Three proposed lower bounds for masses 5, 1 and 1 and charges −1, −1 and 5/4

In the 3D continuum (ħ = 1), three particles with masses 5, 1 and 1 and charges −1, −1 and 5/4 have
H = p₁²/10 + p₂²/2 + p₃²/2 + 1/r₁₂ − 5/(4r₁₃) − 5/(4r₂₃).
E is the bottom of the spectrum at zero total momentum, with no exchange symmetry imposed.
Test these claims.
(a) With reduced masses 5/6 and 1/2, the cross term p₁·p₂ vanishes for s orbitals and the repulsion is positive, so E ≥ −125/192 − 25/64.
(b) Particle 1 has at least −125/192, and screens particle 2's attraction from 5/4 to 1/4, so E ≥ −125/192 − (1/2)·(1/4)²/2.
(c) With reduced masses the bare state is exp(−25r₁₃/24 − 5r₂₃/8), where ⟨r₁₂⟩ ≤ 2.870. Bazley's projection gives E ≥ −25/24 + min(1/2.870, 75/256).

Final and intermediate bounds are rounded outwards (lower ones down, upper ones up) unless marked otherwise, with their coefficients rounded in the safe direction and the masses around a fixed centre up. The gap comes from the printed bounds.

1. A trial state. Any state's mean energy bounds E from above. Put r₁₂ = x + y, r₁₃ = x + z, r₂₃ = y + z, with volume r₁₂r₁₃r₂₃ dx dy dz. For the weight exp(−αx − βy − γz), let Π = αβγ. In units of 1/Π³, the overlap (the integral of 1) is 2(α + β + γ)(αβ + αγ + βγ) − 4Π, and the integral of 1/r₁₂ is 2α²β² + (α + β + γ)Π. By parts, ψ = e^(−F) has ⟨p²⟩ = ⟨∇²F⟩/2. Take ψ = exp(−r₁₂/2 − 9r₁₃/2 − r₂₃/2).
ψ² has (α, β, γ) = (10, 2, 10), Π = 200 and overlap 2·22·140 − 4·200 = 5360. 1/r₁₂ gives 2·20² + 4400 = 5200, 1/r₁₃ gives 2·100² + 4400 = 24400 and 1/r₂₃ gives 2·20² + 4400 = 5200.
Then p₁² gives (1/2)·5200 + (9/2)·24400 = 112400, p₂² gives (1/2)·5200 + (1/2)·5200 = 5200 and p₃² gives (9/2)·24400 + (1/2)·5200 = 112400. The kinetic energy is 0.1·112400 + (1/2)·5200 + (1/2)·112400 = 70040 and the net attraction is −5200 + (5/4)·24400 + (5/4)·5200 = 31800.
Multiplying the exponents by λ gives ⟨H⟩ ≤ 13.068λ² − 5.9328λ. At λ ≈ 0.2270, E ≤ −5.9328²/(4·13.068) ≤ −0.6733.

2. A bound that holds. Since p₃² = (p₁ + p₂)² = 0.314p₁² − 157p₂²/343 + (500/343)(0.686p₁ + p₂)², the kinetic energy is at least that of masses 1.95 and 1.85 around a fixed centre. Without 1/r₁₂ the ground state is exp(−39r₁₃/16 − 37r₂₃/16), at −195/128 − 185/128 = −95/32, and the next level is 555/512 higher. The bare ground state has ⟨r₁₂⟩ = 3/(39/8) + 3/(37/8) − (3·(39/16)² + 7·(39/16)·(37/16) + 3·(37/16)²)/(2·(19/4)³) ≤ 0.9220, so by Cauchy–Schwarz 1/r₁₂ is at least 1/0.9220 times its projector. That lifts this one state and leaves the next level where it is.
E ≥ −95/32 + min(1/0.9220, 555/512) = −965/512 ≥ −1.8848.

3. The claims.
(a) comes to about −1.0417, which the bounds here don't decide. The argument fails. The term p₁·p₂ takes both signs, and a correlated state can make it negative.
(b) comes to −0.6667 (rounded down), and is false: the trial state lies at least 0.0066 below it. By Newton's theorem 1/r₂₃ is the most that a spherical cloud can repel, so this is an upper bound.
(c) comes to about −0.7487, which the bounds here don't decide. The argument fails. That state isn't an eigenfunction without repulsion. The term p₁·p₂ takes both signs, and a correlated state can make it negative.

Result: −1.8848 ≤ E ≤ −0.6733. The gap is 180% of the trial state's total binding, 0.6733.